Three quarks of masses 1, 3 and 8 with linear forces alone

In the 3D continuum (ħ = 1), with no exchange symmetry imposed, H = p₁²/2 + p₂²/6 + p₃²/16 + Σ rᵢⱼ. Bound the lowest energy E at zero total momentum.

Final and intermediate bounds are rounded outwards (lower ones down, upper ones up), with their coefficients rounded in the safe direction. Gaps come from the printed numbers.

1. Sharing the kinetic energy. Each of these momenta is conjugate to its pair's separation, and is squared using p₁ + p₂ + p₃ = 0:
k₁₂ = 2p₁/3 − p₂/3, k₁₂² = 2p₁²/3 + p₂²/3 − 2p₃²/9
k₁₃ = 3p₁/4 − p₃/4, k₁₃² = 3p₁²/4 − 3p₂²/16 + p₃²/4
k₂₃ = 2p₂/3 − p₃/3, k₂₃² = −2p₁²/9 + 2p₂²/3 + p₃²/3
The kinetic energy is at least 0.383k₁₂² + 0.373k₁₃² + 0.163k₂₃², term by term:
p₁²: (2/3)·0.383 + (3/4)·0.373 − (2/9)·0.163 ≤ 1/2
p₂²: (1/3)·0.383 − (3/16)·0.373 + (2/3)·0.163 ≤ 1/6
p₃²: −(2/9)·0.383 + (1/4)·0.373 + (1/3)·0.163 ≤ 1/16

2. The pairs. H is at least the sum of three pair Hamiltonians, each its ak² plus its potential. If φu > 0 and Q = r(h − ε)(φu)/φ ≥ 0, then h ≥ ε, by Barta's inequality. The polynomial u is the series solution of Q = 0, cut off and rounded down.
As 0.383 ≥ 1/2.62, pair 12 is at least h/2.62, with h = −∇² + 2.62r.
ε = 4.32, φ = exp(−2.6r): Q = −ru″ − (2 − 5.2r)u′ + (5.2 − 11.08r + 2.62r²)u.
Then u = 1 + 2.6r + 2.66r² + 1.275r³ gives Q ≥ 0.008r² + 3.8592r³ − 7.1578r⁴ + 3.3405r⁵ ≥ 0, as 7.1578² ≤ 4·3.8592·3.3405.
As 0.373 ≥ 1/2.69, pair 13 is at least h/2.69, with h = −∇² + 2.69r.
ε = 4.40, φ = exp(−2.7r): Q = −ru″ − (2 − 5.4r)u′ + (5.4 − 11.69r + 2.69r²)u.
Then u = 1 + 2.7r + 2.91r² + 1.52r³ gives Q ≥ 0.01r + 0.029r² + 6.077r³ − 9.941r⁴ + 4.088r⁵ ≥ 0, as 9.941² ≤ 4·6.077·4.088.
As 0.163 ≥ 1/6.14, pair 23 is at least h/6.14, with h = −∇² + 6.14r.
ε = 7.62, φ = exp(−3.5r): Q = −ru″ − (2 − 7r)u′ + (7 − 19.87r + 6.14r²)u.
Then u = 1 + 3.5r + 4.85r² + 3.20r³ gives Q ≥ 0.03r + 0.045r² + 14.72r³ − 33.81r⁴ + 19.64r⁵ ≥ 0, as 33.81² ≤ 4·14.72·19.64.
So E ≥ 4.32/2.62 + 4.40/2.69 + 7.62/6.14 ≥ 4.525.

3. A Gaussian. Take ψ = exp(−(2r₁₂² + 3r₁₃² + 6r₂₃²)/2), and read its coefficients as conductances, with Laplacian
L = [5, −2, −3; −2, 8, −6; −3, −6, 9].
With node 3 grounded, its inverse is [8, 2; 2, 5]/36.
The resistances Rᵢⱼ are 9 (12), 8 (13) and 5 (23), over 36. Each component of rᵢⱼ has the variance Rᵢⱼ/2, so ⟨r⟩ = 2√(R/π) and ⟨1/r⟩ = 2/√(πR), while ⟨pᵢ²⟩ = 3Lᵢᵢ/2. The kinetic energy is (3/4)(5 + 8/3 + 9/8) = 211/32, and Σ⟨r⟩ = 2(√9 + √8 + √5)/√(36π) ≤ 1.5167.

4. The upper bound. Stretching that state by t gives ⟨H⟩ ≤ 211/(32t²) + 1.5167t. At t = 2.06, E ≤ 4.679.

Result: 4.525 ≤ E ≤ 4.679. The gap is 9.9% of the trial state's kinetic energy, (211/32)/2.06² ≈ 1.55. Exact pair levels, which guided each ε, would give 4.654, and a basis of Gaussians gives 4.668 (both uncertified).

Second case. With no exchange symmetry imposed, H = p₁²/2 + p₂²/6 + p₃²/16 + Σ (rᵢⱼ − 1/(10rᵢⱼ)).

1. Sharing the kinetic energy.
k₁₂ = 2p₁/3 − p₂/3, k₁₂² = 2p₁²/3 + p₂²/3 − 2p₃²/9
k₁₃ = 3p₁/4 − p₃/4, k₁₃² = 3p₁²/4 − 3p₂²/16 + p₃²/4
k₂₃ = 0.6p₂ − 0.4p₃, k₂₃² = −0.24p₁² + 0.6p₂² + 0.4p₃²
The kinetic energy is at least 0.408k₁₂² + 0.355k₁₃² + 0.161k₂₃², term by term:
p₁²: (2/3)·0.408 + (3/4)·0.355 − 0.24·0.161 ≤ 1/2
p₂²: (1/3)·0.408 − (3/16)·0.355 + 0.6·0.161 ≤ 1/6
p₃²: −(2/9)·0.408 + (1/4)·0.355 + 0.4·0.161 ≤ 1/16

2. The pairs.
As 0.408 ≥ 1/2.46, pair 12 is at least h/2.46, with h = −∇² − 0.246/r + 2.46r.
ε = 3.86, φ = exp(−2.6r): Q = −ru″ − (2 − 5.2r)u′ + (4.954 − 10.62r + 2.46r²)u.
Then u = 1 + 2.47r + 2.41r² + 1.10r³ gives Q ≥ 0.014 + 0.00038r + 0.03174r² + 3.091r³ − 5.754r⁴ + 2.706r⁵ ≥ 0, as 5.754² ≤ 4·3.091·2.706.
As 0.355 ≥ 1/2.82, pair 13 is at least h/2.82, with h = −∇² − 0.282/r + 2.82r.
ε = 4.20, φ = exp(−2.8r): Q = −ru″ − (2 − 5.6r)u′ + (5.318 − 12.04r + 2.82r²)u.
Then u = 1 + 2.65r + 2.81r² + 1.44r³ gives Q ≥ 0.018 + 0.0327r + 0.04958r² + 5.490r³ − 9.414r⁴ + 4.060r⁵ ≥ 0, as 9.414² ≤ 4·5.490·4.060.
As 0.161 ≥ 1/6.22, pair 23 is at least h/6.22, with h = −∇² − 0.622/r + 6.22r.
ε = 6.70, φ = exp(−3.6r): Q = −ru″ − (2 − 7.2r)u′ + (6.578 − 19.66r + 6.22r²)u.
Then u = 1 + 3.28r + 4.25r² + 2.57r³ gives Q ≥ 0.018 + 0.03184r + 0.0517r² + 9.264r³ − 24.10r⁴ + 15.98r⁵ ≥ 0, as 24.10² ≤ 4·9.264·15.98.
So E ≥ 3.86/2.46 + 4.20/2.82 + 6.70/6.22 ≥ 4.135.

3. A Gaussian. Take ψ = exp(−(2r₁₂² + 3r₁₃² + 6r₂₃²)/2), and read its coefficients as conductances, with Laplacian
L = [5, −2, −3; −2, 8, −6; −3, −6, 9].
With node 3 grounded, its inverse is [8, 2; 2, 5]/36.
The resistances Rᵢⱼ are 9 (12), 8 (13) and 5 (23), over 36. The kinetic energy is (3/4)(5 + 8/3 + 9/8) = 211/32, Σ⟨1/r⟩ = 2√(36/π)·(1/√9 + 1/√8 + 1/√5) ≥ 7.6781, and Σ⟨r⟩ = 2(√9 + √8 + √5)/√(36π) ≤ 1.5167.

4. The upper bound. Stretching that state by t gives ⟨H⟩ ≤ 211/(32t²) + 1.5167t − 0.76781/t. At t = 2, E ≤ 4.298.

Result: 4.135 ≤ E ≤ 4.298. The gap is 9.9% of the trial state's kinetic energy, (211/32)/2² ≈ 1.65. Exact pair levels would give 4.263, and a basis of Gaussians gives 4.277 (both uncertified).